A stack of three layers of electrons

Fermions with the Coulomb interaction fill parallel planes, each with density 1/(πr_s²) and a neutralizing background in that plane, with no tunnelling. In Hartree units, we bound the ground-state energy per particle, ε, for d = 15, 40 and 100.

Layer | Height z | Charge | r_s | Flavours | Principal masses
1 | 0 | −1 | 40 | 2 | 0.5
2 | d | −1 | 60 | 2 | 0.5, 2.5
3 | 2d | −1 | 30 | 2 | 2, 10

Bounds on ε are rounded outwards (lower ones down, upper ones up). Gaps and the trial's gain come from the printed numbers.

A layer with ν flavours has kinetic energy at least t = 1/(ν m r_s²), and its Fermi sea has the exchange energy −8/(3π√ν r_s), with m the masses' geometric mean and exchange reduced by the ellipse. From above, each layer is independently a sea, a polarized sea or a crystal (a polarized determinant of Gaussians on a triangular lattice). Let x be its share of the particles.

Layer | Share x | t | Exchange | Best state | Kinetic | Potential
1 | 9/29 | 0.0006250 | −0.0150 | crystal | 0.00296 | −0.02532
2 | 4/29 | 0.0001242 | −0.00961 | crystal | 0.00109 | −0.01735
3 | 16/29 | 0.0001242 | −0.0192 | crystal | 0.00150 | −0.03532
So Σxt = 0.000280 and ε ≤ −0.0278.

From below (Onsager, Lieb–Narnhofer), smear each charge of layer i, and its background, over a ball of radius Rᵢ, and let zᵢⱼ be the layers' distances. By Newton's theorem that can only lower repulsion. The smeared energy is positive, once the self-energies 3x/(5R) are added. A sheet's potential is −2πn|z|, so unsmearing the backgrounds costs xᵢ⟨|zᵢⱼ + h − h′| − zᵢⱼ⟩/r_s,j² for each ordered pair of layers, h and h′ being heights in their balls. Within a layer that's 18xR/(35r_s²). For hollow shells 3/5 and 18/35 become 1/2 and 2/3.

d = 15 | 1 | 2 | 3
R | 32 | 28 | 28
R/r_s | 0.80 | 0.47 | 0.93
self-energy | 0.005819 | 0.002956 | 0.011823
own background | 0.003192 | 0.000552 | 0.008828
The overlap 2–3 (28 + 28 > 15) costs 0.001220, 1–2 (32 + 28 > 15) costs 0.000820 and 1–3 (32 + 28 > 30) costs 0.000539. So ε ≥ 0.000280 − 0.020598 − 0.012572 − 0.002579, which certifies −0.0355.

d = 40 | 1 | 2 | 3
R | 41 | 41 | 32
R/r_s | 1.0 | 0.68 | 1.1
self-energy | 0.004542 | 0.002019 | 0.010345
own background | 0.004090 | 0.000808 | 0.010089
The overlap 1–2 (41 + 41 > 40) costs 0.000204 and 2–3 (41 + 32 > 40) costs 0.000187. So ε ≥ 0.000280 − 0.016906 − 0.014987 − 0.000391, which certifies −0.0321.

d = 100 | 1 | 2 | 3
R | 43 | 65 | 32
R/r_s | 1.1 | 1.1 | 1.1
self-energy | 0.004330 | 0.001273 | 0.010345
own background | 0.004289 | 0.001281 | 0.010089
The overlap 1–2 costs less than 0.000001. So ε ≥ 0.000280 − 0.015948 − 0.015659 − 0.000001, which certifies −0.0314.

ε ≥ | d = 15 | d = 40 | d = 100
equal shells | −0.0372 (R = 23) | −0.0336 (R = 28) | −0.0333 (R = 30)
unequal shells | −0.0371 | −0.0333 | −0.0326
unequal balls | −0.0355 | −0.0321 | −0.0314
best gap/0.0281, the trial's gain over Σxt | 27% | 15% | 13%